A waveguide of width 4 with three bulges

x | 0 | 4 | 6 | 9 | 10 | 13 | 15 | 16 | 20 | 23 | 25 | 29
ceiling | 4 | 7 | 6 | 3 | 3 | −2 | −2 | 0 | 2 | −1 | −3 | 0
floor | 0 | 0 | −1 | −1 | −2 | −4 | −6 | −5 | −6 | −6 | −5 | −4

Two hard walls run straight between these heights, and level beyond them. Bound the eigenvalues λₙ of −∇² below the continuum.

Bounds are rounded outwards (lower ones down, upper ones up), and all levels with the potential V are rounded down. Gaps and percentages come from the printed numbers, and those over 300% keep two significant digits.

The continuum's edge is π²/16 = 0.6168503. A cross-section of width w costs at least V = π²/w², so the lowest level of −f″ + Vf is a lower bound. Trial states f(x) times the local transverse ground state instead see W = V + (π²(a² + ab + b²)/3 + (a − b)²/4)/w², where a and b are the floor's and ceiling's slopes. So every level of −f″ + Wf is an upper bound (Born–Huang).

x | w | a, b | Ww²
0 to 4 | 4 to 7 | 0, 3/4 | 19π²/16 + 9/64 = 11.86
4 to 6 | 7 | −1/2, −1/2 | 5π²/4 = 12.34
6 to 9 | 7 to 4 | 0, −1 | 4π²/3 + 1/4 = 13.41
9 to 10 | 4 to 5 | −1, 0 | 4π²/3 + 1/4 = 13.41
10 to 13 | 5 to 2 | −2/3, −5/3 | 22π²/9 + 1/4 = 24.38
13 to 15 | 2 to 4 | −1, 0 | 4π²/3 + 1/4 = 13.41
15 to 16 | 4 to 5 | 1, 2 | 10π²/3 + 1/4 = 33.15
16 to 20 | 5 to 8 | −1/4, 1/2 | 17π²/16 + 9/64 = 10.63
20 to 23 | 8 to 5 | 0, −1 | 4π²/3 + 1/4 = 13.41
23 to 25 | 5 to 2 | 1/2, −1 | 5π²/4 + 9/16 = 12.90
25 to 29 | 2 to 4 | 1/4, 3/4 | 61π²/48 + 1/16 = 12.61

At the energy edge − κ², the solution that decays on the left starts with f′/f = κ. By Sturm, a level lies lower exactly if f has a node or ends with f′/f < −κ. In unit steps, integrate with each step's least V at κ = 0.58, and with its largest W at κ = 0.44. The integration carries unrounded values.

to x | w there | least V | f′/f | largest W | f′/f
1 | 19/4 | 0.437 | 0.470 | 0.741 | 0.521
2 | 11/2 | 0.326 | 0.352 | 0.526 | 0.412
3 | 25/4 | 0.253 | 0.239 | 0.392 | 0.269
4 | 7 | 0.201 | 0.127 | 0.304 | 0.113
5 | 7 | 0.201 | 0.040 | 0.252 | −0.062
6 | 7 | 0.201 | −0.039 | 0.252 | −0.261
7 | 6 | 0.201 | −0.125 | 0.372 | −0.426
8 | 5 | 0.274 | −0.151 | 0.536 | −0.538
9 | 4 | 0.395 | −0.047 | 0.838 | −0.327
10 | 5 | 0.395 | 0.066 | 0.838 | 0.054
11 | 4 | 0.395 | 0.165 | 1.523 | 0.840
12 | 3 | 0.617 | 0.408 | 2.708 | 1.470
13 | 2 | 1.097 | 0.798 | 6.094 | 2.372
14 | 3 | 1.097 | 0.885 | 3.352 | 1.730
15 | 4 | 0.617 | 0.661 | 1.490 | 1.101
16 | 5 | 0.395 | 0.471 | 2.072 | 1.269
17 | 23/4 | 0.299 | 0.333 | 0.425 | 0.560
18 | 13/2 | 0.234 | 0.213 | 0.321 | 0.288
19 | 29/4 | 0.188 | 0.096 | 0.252 | 0.081
20 | 8 | 0.154 | −0.032 | 0.202 | −0.145
21 | 7 | 0.154 | −0.170 | 0.274 | −0.358
22 | 6 | 0.201 | −0.304 | 0.372 | −0.643
23 | 5 | 0.274 | −0.446 | 0.536 | −1.406
24 | 7/2 | 0.395 | −0.589 | 1.053 | node
25 | 2 | 0.806 | −0.281 | 3.225 | –
26 | 5/2 | 1.579 | 0.809 | 3.151 | –
27 | 3 | 1.097 | 0.887 | 2.017 | –
28 | 7/2 | 0.806 | 0.760 | 1.401 | –
29 | 4 | 0.617 | 0.631 | 1.029 | –

The first ends above −0.58 with no node, so no level is below 0.2804. The second has a node, so λ₁ ≤ 0.4233. These and finer steps give these levels, where with V only the first is a bound:

step | levels with V | with W
1 | 0.2836, 0.2989, 0.5077, 0.5565 | 0.4172, 0.4271
1/4 | 0.3059, 0.3172, 0.5505, 0.60745 | 0.3809, 0.3989
1/32 | 0.3133, 0.3231, 0.5631 | 0.3720, 0.3918

Cutting off a lead 1.5 widths down with a Robin wall of coefficient κ leaves a tail that costs at least its threshold minus κ². So λₙ is at least the smaller of that and the cut region's n-th level, which finite elements bound by Lehmann–Goerisch. The same functions, with tails that decay at the rate κ, give upper bounds. Binding is the edge minus the upper bound.

n | κ | lower | upper | binding/edge | gap/binding
1 | 0.5137 | 0.352859 | 0.352863 | 42.8% | 0.0015%
2 | 0.4957 | 0.371014 | 0.371015 | 39.9% | 0.00041%
3 | 0.03542 | 0.615582 | 0.615594 | 0.20% | 0.96%

Neumann cuts at x = 0 and 29 leave level 4 at or above 0.7111, so exactly three levels lie below the edge. Of the binding energies of the first three, in steps of 1/32, V gives 115%, 119% and 4300%, and W gives 93%, 92% and nothing.